²²Na in the p1/2–s1/2–d5/2 shell model with a quadrupole force

²²Na is modelled as five protons and five neutrons outside an inert ¹²C core, in the finite basis of the orbits 0p1/2, 1s1/2 and 0d5/2 at ε = 0, 3.1 and 3.9 MeV. They interact only through the force −0.4 MeV·(r₁r₂/b²)² P₂(cos θ₁₂) between distinct nucleons, for oscillator orbitals of length b. Bound the ground-state energy E, the lowest of 7,616 levels.

After allowing for any numerical error, bounds are rounded outwards (lower ones down, upper ones up). Gaps come from the printed numbers.

Diagonal elements of the interaction V, in MeV:
p1/2–p1/2, J = 0, 1: 0, 0
p1/2–s1/2, J = 0, 1: 0, 0 (T = 0) and 0, 0 (T = 1)
p1/2–d5/2, J = 2, 3: 0, 0 (T = 0) and 0, 0 (T = 1)
s1/2–s1/2, J = 0, 1: 0, 0
s1/2–d5/2, J = 2, 3: 0.16, −0.80 (T = 0) and −0.16, 0.80 (T = 1)
d5/2–d5/2, J = 0…5: −1.12, −0.74, −0.11, 0.46, 0.56, −0.40
Between J = 0 pairs in p1/2, s1/2, d5/2, V ≈ [0, 0, 0; 0, 0, −1.39; 0, −1.39, −1.12].

Average over all determinants of protons (p1/2)² (s1/2)² (d5/2)¹, neutrons (p1/2)² (s1/2)² (d5/2)¹. Pair counts times means of the unrounded V, isospin 0 then 1, are 2·(−0.400) + 6·0.400 for s1/2–d5/2 and (7/12)·(−0.160) + (5/12)·0.224 for d5/2–d5/2, with a mean of 0 for the other 36 pairs. With Σε = 20.2, this centroid, which E can't exceed, is about 21.80.

H is the sum over 45 pairs of V + (ε₁ + ε₂)/9, whose lowest eigenvalues, with their (J, T), are at least −1.246 (0⁺, 1), −0.703 (3⁺, 0), −0.578 (1⁺, 0) and −0.120 (2⁺, 1). So E ≥ 45·(−1.246) ≥ −56.07. By Yang's bound one pair state holds at most 10·12/(2·20) = 3 pairs, so filling the multiplets gives E ≥ 9·(−1.246) + 21·(−0.703) + 9·(−0.578) + 6·(−0.120) ≥ −31.90.

Minimizing ⟨H⟩ over two-body density matrices that obey necessary conditions gives a lower bound. Coupled to good angular momentum, the matrix has 30 entries. D, Q and G require ⟨O†O⟩ ≥ 0 for O = aa, a†a† and a†a, and T1 and T2 require ⟨O†O + OO†⟩ ≥ 0 for a†a†a† and a†a†a, in blocks labelled by the rank, parity and isospin of O. Where a row's optimum clearly violates a block not yet imposed, one is named.
conditions | blocks, largest size | E ≥ | gap | violated eigenvalue | time
D | 16, 3 | −56.06 | 1011% | G(1⁺, 0): −6.8 | 20 ms
DQ | 32, 3 | −43.85 | 837% | G(1⁺, 0): −4.0 | 30 ms
DG | 36, 3 | 9.72 | 72% | T2(3/2⁺, 1/2): −0.23 | 30 ms
DQG | 52, 3 | 9.72 | 72% | T2(3/2⁺, 1/2): −0.23 | 40 ms
+T1 | 75, 8 | 11.00 | 54% | T2(3/2⁺, 1/2): −0.15 | 80 ms
+T2 | 102, 24 | 12.62 | 31% | – | 0.2 s
From above, Hartree–Fock (0.1 s) gives 16.82 and diagonalization in the better parity sector (3,848 states, 0.3 s) gives 14.79. So 12.62 ≤ E ≤ 14.79 MeV, with the lower bound from the +T2 row, whose own certificate isn't printed. Gaps to that upper bound are shares of 7.01 MeV, the trial state's gain below the centroid.

In the trial state, the DQG certificate's squares make up its gap of 5.07 MeV (G 86%, D 14%). Of its 20 G blocks, these matter most. Listed, from unrounded values, are the lowest eigenvalue at the DQ optimum, the MeV lost if the block is dropped, and its squares' value in the trial state.
block | eigenvalue | loss | value
(1⁺, 0) | −4.00 | 4.3 | 0.13
(0⁺, 1) | −1.00 | 3.8 | 1.35
(3⁺, 0) | −4.00 | 1.2 | 0.36
(1⁺, 1) | −1.00 | 0.93 | 0.91
(3⁺, 1) | −1.00 | 0.52 | 1.42
(2⁺, 1) | −1.00 | 0.015 | 0.15

The orbits' occupations (uncertified), and the number of pairs in the fullest J = 0 isotriplet, with I the total spin:
optimum | p1/2 | s1/2 | d5/2 | pairs | ⟨I²⟩
DQ | 2.00 | 2.00 | 6.00 | 36.00 | −435.0
DQG | 4.00 | 1.84 | 4.16 | 3.00 | 0.0
+T1 | 4.00 | 1.58 | 4.42 | 3.00 | 0.3
+T2 | 4.00 | 2.41 | 3.59 | 3.00 | 0.1
Hartree–Fock | 4.00 | 1.59 | 4.41 | 3.00 | 18.5
diagonalization | 4.00 | 1.70 | 4.30 | 3.00 | 0.0

Neighbouring nuclei, with the same H, have these two lower bounds and upper bound:
nucleus | DQG | +T2, proton number fixed exactly | E ≤
²⁰Na | 6.62 | 9.61 | 11.00
²¹Na | 7.61 | 10.07 | 11.07
²²Na | 9.72 | 12.81 | 14.79
²³Na | 13.25 | 17.44 | 19.12
²⁴Na | 17.65 | 23.11 | 25.35
For ²²Na itself, fixing the proton number sharpens the result to E ≥ 12.81 MeV. Removing a neutron from ²²Na changes E by −4.72 to −1.74 MeV. E(²¹Na) + E(²³Na) − 2E(²²Na) is between −2.07 and 4.57, which leaves its sign open.